Is there a bond in the 11nσ state of OH⁸⁺?

An electron in ℝ³ has H = −½Δ − 8/r_A − 1/r_B in atomic units, with A and B fixed R apart. In ξ = (r_A+r_B)/R and η = (r_B−r_A)/R, the level that becomes 11n in the united atom, 11nσ, has axial angular momentum m = 0, no node in ξ and 10 nodes in η. With its energy E(R), does W = E + 8/R have a well, or dip under its limit at infinite R?

Bounds are rounded outwards (lower ones down, upper ones up), with the well's depth rounded down and distances after "good to" up. The percentage comes from the printed numbers.

The levels 1sσ, 2pσ, … differ only in η nodes and never cross. At large R the first 10 go to A's n = 1 to 9 and B's n = 1, so 11nσ ends at −8/25 on A, with n = 10 and parabolic numbers n₁ = 0, n₂ = 9. There W ≈ −8/25 + 7/R − 135/(8R²) − 9675/(32R³) (uncertified), which repels at long range through the charges 1 and 7 of the fragments.

With E = −2p²/R², 2r_Ar_B(H−E) is the sum of X = −∂(ξ²−1)∂ + p²(ξ²−1) − 9Rξ on ξ > 1 and Y = −∂(1−η²)∂ + p²(1−η²) − 7Rη on |η| < 1. X's lowest eigenvalue α and Y's eleventh β grow with p and cancel at the level, so 11nσ lies above a trial energy exactly when α + β > 0 there. On Laguerre and Legendre series, X and Y are diagonal plus a sum of squares. Dropping the squares beyond a cut gives exact floors under α and β, and zeroing the coefficients beyond it gives ceilings.
An uncertified scan of the curve suggests three distances, and their energies the trial value W = −0.1585, where p² = 4R + 0.07925R²:
R = 25, p² ≈ 149.53: α ≥ −211 and β ≥ 216, so α + β ≥ 5.
R = 30, p² ≈ 191.33: α ≤ −253.07 and β ≤ 252.93, so α + β ≤ −0.14.
R = 35, p² ≈ 237.08: α ≥ −295.4 and β ≥ 295.5, so α + β ≥ 0.1.
So W is under −0.1585 at 30 but above it at 25 and 35, and has a minimum between. Shorter cuts at N Laguerre and L Legendre terms show how many that takes:
N | L | W(25) ≥ | W(30) ≤ | W(35) ≥ | well? | time
2 | 16 | −0.3652 | −0.1015 | −1.1717 | undecided | 10 ms
2 | 18 | −0.2769 | −0.1331 | −0.6097 | undecided | 10 ms
3 | 20 | −0.1428 | −0.1508 | −0.4516 | undecided | 10 ms
3 | 23 | −0.1312 | −0.1583 | −0.1639 | undecided | 10 ms
3 | 26 | −0.1306 | −0.1590 | −0.1591 | undecided | 20 ms
4 | 29 | −0.1290 | −0.1590 | −0.1581 | yes | 20 ms

Closer triples narrow it. W(31) is at least 0.00070 under W(30) and 9.8×10⁻⁵ under W(32). W(31.4) is at least 2.2×10⁻⁶ under W(31.2) and 2.2×10⁻⁵ under W(31.6). W(31.32) is at least 8.2×10⁻⁸ under W(31.3) and 1.8×10⁻⁷ under W(31.34). So a minimum lies within 0.02 of 31.32, where W ≤ −0.1598.

Here are more enclosures along 11nσ. The kinetic energy T, and W's slope, which the virial theorem gives as −(W+T)/R from unrounded values, are uncertified.
R | E | W + 8/25 | T | slope
19 | [−0.420, −0.419] | [0.321, 0.323] | 0.638 | −0.034
25 | [−0.4490, −0.4489] | [0.1910, 0.1911] | 0.422 | −0.012
31 | [−0.4179, −0.4178] | [0.1601, 0.1603] | 0.167 | −0.00023
35.4 | [−0.3841, −0.3840] | [0.1618, 0.1620] | 0.157 | 1.6×10⁻⁵
39 | [−0.3682, −0.3681] | [0.1569, 0.1571] | 0.259 | −0.0025
50 | [−0.3508, −0.3507] | [0.1292, 0.1293] | 0.302 | −0.0022
78 | [−0.3365, −0.3364] | [0.0860, 0.0862] | 0.315 | −0.0010

To cover the gaps between these points, note that the product RE falls as R grows, with slope −T. So a floor under E at R keeps W ≥ −0.1615 inwards as far as (RE + 8)/(−0.1615):
E(35.4) ≥ −0.3841 gives RW ≥ −5.59714, good to 34.66.
E(34.66) ≥ −0.389 gives RW ≥ −5.48274, good to 33.95.
E(33.95) ≥ −0.3942 gives RW ≥ −5.38309, good to 33.34.
E(33.34) ≥ −0.3989 gives RW ≥ −5.299326, good to 32.82.
E(32.82) ≥ −0.4031 gives RW ≥ −5.229742, good to 32.39.
E(32.39) ≥ −0.4065 gives RW ≥ −5.166535, good to 32.
E(32) ≥ −0.4097 gives RW ≥ −5.1104, good to 31.65.
E(31.65) ≥ −0.4126 gives RW ≥ −5.05879, good to 31.33.
E(31.33) ≥ −0.4152 gives RW ≥ −5.008216, good to 31.02.
E(31.02) ≥ −0.4177 gives RW ≥ −4.957054, good to 30.7.
In all, 20 steps reach 0, the shortest 0.31 long at R = 31.3. W ≥ −0.1601 takes 52 steps (0.7 s). W ≥ −0.15985 takes 141 steps (1.9 s).

So the least W for R ≤ 35.4 is in [−0.15985, −0.1598], a gap of 2.8% of the depth 0.00178 that comes next. Leaving the well outwards costs at least 0.00178 hartree, as W(35.4) ≥ −0.15802. Its bottom is at least 0.16 above −8/25, so this well is only metastable.